Rydberg blockade on a 9×4 array, at detuning Δ = 2

36 atoms sit on a square grid of spacing 1:
  1  2  3  4
  5  6  7  8
  9 10 11 12
 13 14 15 16
 17 18 19 20
 21 22 23 24
 25 26 27 28
 29 30 31 32
 33 34 35 36
A radius of 2.1 blockades 153 pairs. No such pair may be doubly excited. In units of half the Rabi frequency, H = −Σ σˣᵢ − Δk on the allowed configurations, where k counts excited atoms and Δ = 2. Bound the lowest energy E₀.

Bounds, including those on Hψ/ψ, ⟨k⟩ and the cliques' levels, are rounded outwards (lower ones down, upper ones up). Widths come from the printed bounds.

Keeping the blockade only inside the cliques {1,5,6,9}, {2,3,4}, {7,8,11,12}, {10,13,14,15,18}, {16,19,20,24}, {17,21,22,25}, {23,26,27,28,31}, {29,30,33,34}, {32,35,36} enlarges the space, which can only lower the energy. Each clique is then a superatom whose drive grows as √size, with lowest level −(2 + √(4 + 4×5))/2 > −3.45, −(2 + √(4 + 4×4))/2 > −3.237 and −(2 + √(4 + 4×3))/2 = −3, so E₀ ≥ −2×3.45 − 5×3.237 − 2×3 = −29.085.

Off-diagonal elements are ≤ 0, so E₀ ≥ min Hψ/ψ for any ψ > 0 (Barta). The N(k) configurations with k excitations leave at most F(k) atoms free to be excited. Take ψ = 0.74ᵏ. Then Hψ/ψ (last column) is lowest for an excited set that leaves the most free:
k | N | such a set | its free atoms | F | −k/0.74 − 2k − 0.74F ≥
0 | 1 | {} | {1…36} | 36 | −26.64
1 | 36 | {1} | {4,7,8,10…36} | 30 | −25.56
2 | 477 | {1,4} | {10,11,13…36} | 26 | −25.95
3 | 2940 | {1,4,10} | {16,17,19…36} | 20 | −24.86
4 | 8875 | {1,4,10,16} | {17,21,22,23,25…36} | 16 | −25.25
5 | 12,740 | {1,4,10,16,17} | {23,26…36} | 12 | −25.64
6 | 7812 | {1,4,10,16,17,23} | {29,30,32…36} | 7 | −25.29
7 | 1646 | {1,4,10,16,17,23,29} | {32,35,36} | 3 | −25.68
8 | 88 | {1,4,10,16,17,23,29,32} | {} | 0 | −26.82
So this ψ gives E₀ ≥ −26.82. From above, ψ = 0.85ᵏ weights the rows by N×0.7225ᵏ ≈ 1, 26.0, 249, 1109, 2418, 2508, 1111, 169, 6.53. The unrounded weights give ⟨k⟩ ≥ 4.470547, so E₀ ≤ −(2 + 2/0.85)⟨k⟩ ≤ −19.46.

Now let ψ be any function of k. Barta gives E₀ ≥ −25.5 if every ratio r(k) = ψ(k+1)/ψ(k) has F(k)r(k) ≤ 25.5 − 2k − k/r(k−1). Rounding each down:
  r(0) = 25.5/36 → 0.708
  r(1) = (25.5 − 2 − 1/0.708)/30 → 0.736
  r(2) = (25.5 − 4 − 2/0.736)/26 → 0.722
  r(3) = (25.5 − 6 − 3/0.722)/20 → 0.767
  r(4) = (25.5 − 8 − 4/0.767)/16 → 0.767
  r(5) = (25.5 − 10 − 5/0.767)/12 → 0.748
  r(6) = (25.5 − 12 − 6/0.748)/7 → 0.782
  r(7) = (25.5 − 14 − 7/0.782)/3 → 0.849
and finally 25.5 − 16 − 8/0.849 ≈ 0.077 ≥ 0. This is a tridiagonal eigenproblem with squared off-diagonals (k+1)F(k) = 36, 60, 78, 80, 80, 72, 49, 24. Rayleigh's upper bound replaces F(k) by its mean (k+1)N(k+1)/N(k), giving 36, 2²×477/36 ≈ 53.0, 3²×2940/477 ≈ 55.5, 4²×8875/2940 ≈ 48.3, 5²×12740/8875 ≈ 35.9, 6²×7812/12740 ≈ 22.1, 7²×1646/7812 ≈ 10.3, 8²×88/1646 ≈ 3.42.

Or each excited atom brings its own factor:
atoms | neighbours | factor | true occupation ≈
1, 4, 33, 36 | 1: {2,3,5,6,9} | 0.91 | 0.67
2, 3, 34, 35 | 2: {1,3…7,10} | 0.72 | 0.01
5, 8, 29, 32 | 5: {1,2,6,7,9,10,13} | 0.86 | 0.09
9, 12, 25, 28 | 9: {1,5,6,10,11,13,14,17} | 0.76 | 0.01
13, 16, 21, 24 | 13: {5,9,10,14,15,17,18,21} | 0.81 | 0.12
17, 20 | 17: {9,13,14,18,19,21,22,25} | 0.83 | 0.48
6, 7, 30, 31 | 6: {1,2,3,5,7…11,14} | 0.63 | 0.01
10, 11, 26, 27 | 10: {2,5,6,7,9,11…15,18} | 0.59 | 0.30
14, 15, 22, 23 | 14: {6,9,10,11,13,15…19,22} | 0.77 | 0.05
18, 19 | 18: {10,13,14,15,17,19…23,26} | 0.24 | 0.004
Of the 34,615 configurations, none is worse than the first of these three:
  none excited, all free: −4×0.91 − 4×0.72 − 4×0.86 − 4×0.63 − 4×0.76 − 4×0.59 − 4×0.81 − 4×0.77 − 2×0.83 − 2×0.24 ≥ −26.340
  {3,5,12,14,23,25,32,34} excited, none free: −16 − 2/0.72 − 2/0.86 − 2/0.76 − 2/0.77 ≥ −26.333
  {2,9,12,19,21,28,30} excited, none free: −14 − 1/0.72 − 3/0.76 − 1/0.24 − 1/0.81 − 1/0.63 ≥ −26.325
So E₀ ≥ −26.340, against −26.82 with one factor.

Barta's and Rayleigh's bounds, each optimized separately, with parameters counted after symmetry and widths relative to the 5.1177 that driving provably gains below −16:
  ψ(k), from the two tridiagonal eigenvalues (8 parameters): [−25.4911, −19.6582], 114%
  a factor per excited atom (10 parameters, 0.1 s): [−26.3279, −20.8979], 106%
  × a function of k (17 parameters, 0.2 s): [−24.4193, −20.9216], 68%
  × a factor per free atom (27 parameters, 0.5 s): [−22.3342, −21.0636], 25%
  × pair factors at distance 2 in the blockade graph (82 parameters, 4 s): [−21.6740, −21.0891], 11%
  eigenvector (all 34,615 configurations, 0.1 s): [−21.1178, −21.1177]

Eigenvectors also give E₀ ≥ −19.6766 at Δ = 1.75 and −22.661 at 2.25. By concavity in Δ, the ground state's ⟨k⟩ lies between 4(21.1177 − 19.6766) = 5.7644 and 4(22.661 − 21.1177) = 6.1732.